Diffusion coefficient of an exclusion process with longer or concerted jumps

Each site of an infinite chain is empty (0) or holds a particle (1). Strings of adjacent sites change at these rates:
0100 ⇌ 0010: 4 both ways
1101 ⇌ 1011: 2 both ways
1010 ⇌ 0101: 1/2 both ways
In equilibrium the sites are independent, and 0, 1 have probabilities 1/3, 2/3. Particles are conserved, so there is no gap: if nothing else is conserved, hydrodynamics predicts that a wave of small wave number k relaxes at the rate Dk². Bound the Green–Kubo coefficient D.

Bounds are rounded outwards (lower ones down, upper ones up). Percentages come from the printed bounds, and the one after “at least” is rounded down.

The density is 2/3, and the particle number's variance per site is χ = 2/9. By the Varadhan–Spohn formula, Dχ is the infimum of ΣPc(d + δG)². The sum is over the forward moves, of probability P, rate c and particle displacement d, and δG is the change in any weighted count G of local patterns. G = 0 gives Dχ ≤ (2/81)(4) + (8/81)(2) + (4/81)(1/2)(4) = 32/81, so D ≤ 16/9.

Upper bounds. Let N count a pattern, with * for any site. Scaling one count optimally removes b²/A, where b = ΣPc·d·δG and A = ΣPc·δG². For G = N(1*11) − N(11*1), the flux Pc splits by (d, δG) as (1, 0): 136/729, (1, 1): 64/729, (1, 2): 16/729, (2, 0): 98/6561, (2, 1): 56/6561, (2, 2): 8/6561. The distinct gains from a pattern of up to 4 sites that contains no 0, alone or less its mirror image:
G | b | A | D ≤
N(1*11) | 56/729 | 100/729 | 1.585
N(1*11) − N(11*1) | 112/729 | 1240/6561 | 1.216

Lower bounds. Take other reversible rates a, of either sign, on the same moves, such that forward minus backward rates in a window equal h(window less its last site) − h(window less its first). Then ΣPa·δG = 0 for every G, and Cauchy–Schwarz gives Dχ ≥ (ΣPad)²/Σ(Pa²/c).
With each rule padded to 4 sites, take a = −3 for 0100→0010, 2 for 1101→1011, 1 for 1010→0101. Then h = −3[*1*] + 3[*11] − 2[1*1] + 3[11*] − [111], where brackets test a pattern. So Dχ ≥ (2/9)²/(19/54), and D ≥ 12/19.
With each rule padded to 6 sites, take a = −7 for 001000→000100, −7 for 001001→000101, −7 for 101000→100100, −7 for 101001→100101, 5 for 011010→010110, 5 for 011011→010111, 5 for 111010→110110, 5 for 111011→110111, 1 for 010100→001010, 2 for 010101→001011, 2 for 110100→101010, 3 for 110101→101011. Then h = −7[**1**] + 7[**11*] − 6[*1*1*] + [*1*11] + 7[*11**] − [*111*] − [*1111] − [1*1*1] + [1*111] + [11*1*] − [11*11] + [111*1] − [1111*]. So Dχ ≥ (134/243)²/(3089/1458), and D ≥ 0.6458.

Optimizing over all patterns, or all such rates, within a window:
sites | independent choices of a | D ≥ | D ≤ | seconds
2 | – | – | 1.778 | <0.01
3 | – | – | 1.778 | <0.01
4 | 2 | 0.6315 | 1.216 | <0.01
5 | – | – | 1.099 | 0.01
6 | 3 | 0.6464 | 1.023 | 0.1
7 | – | – | 0.9757 | 0.2
8 | 7 | 0.6955 | 0.9437 | 1
10 | 21 | 0.7267 | – | 1

So 0.7267 ≤ D ≤ 0.9437, a width of 23% of the upper bound. The uncorrelated estimate G = 0 is too high by at least 88%. With the same rates at other densities (a on 8 sites, G on 7):
density | bound from G = 0 | D ≥ | D ≤
2/11 | 3.042 | 2.404 | 2.608
2/5 | 2.240 | 0.4521 | 1.118
6/7 | 1.796 | 1.568 | 1.600
18/19 | 1.906 | 1.874 | 1.877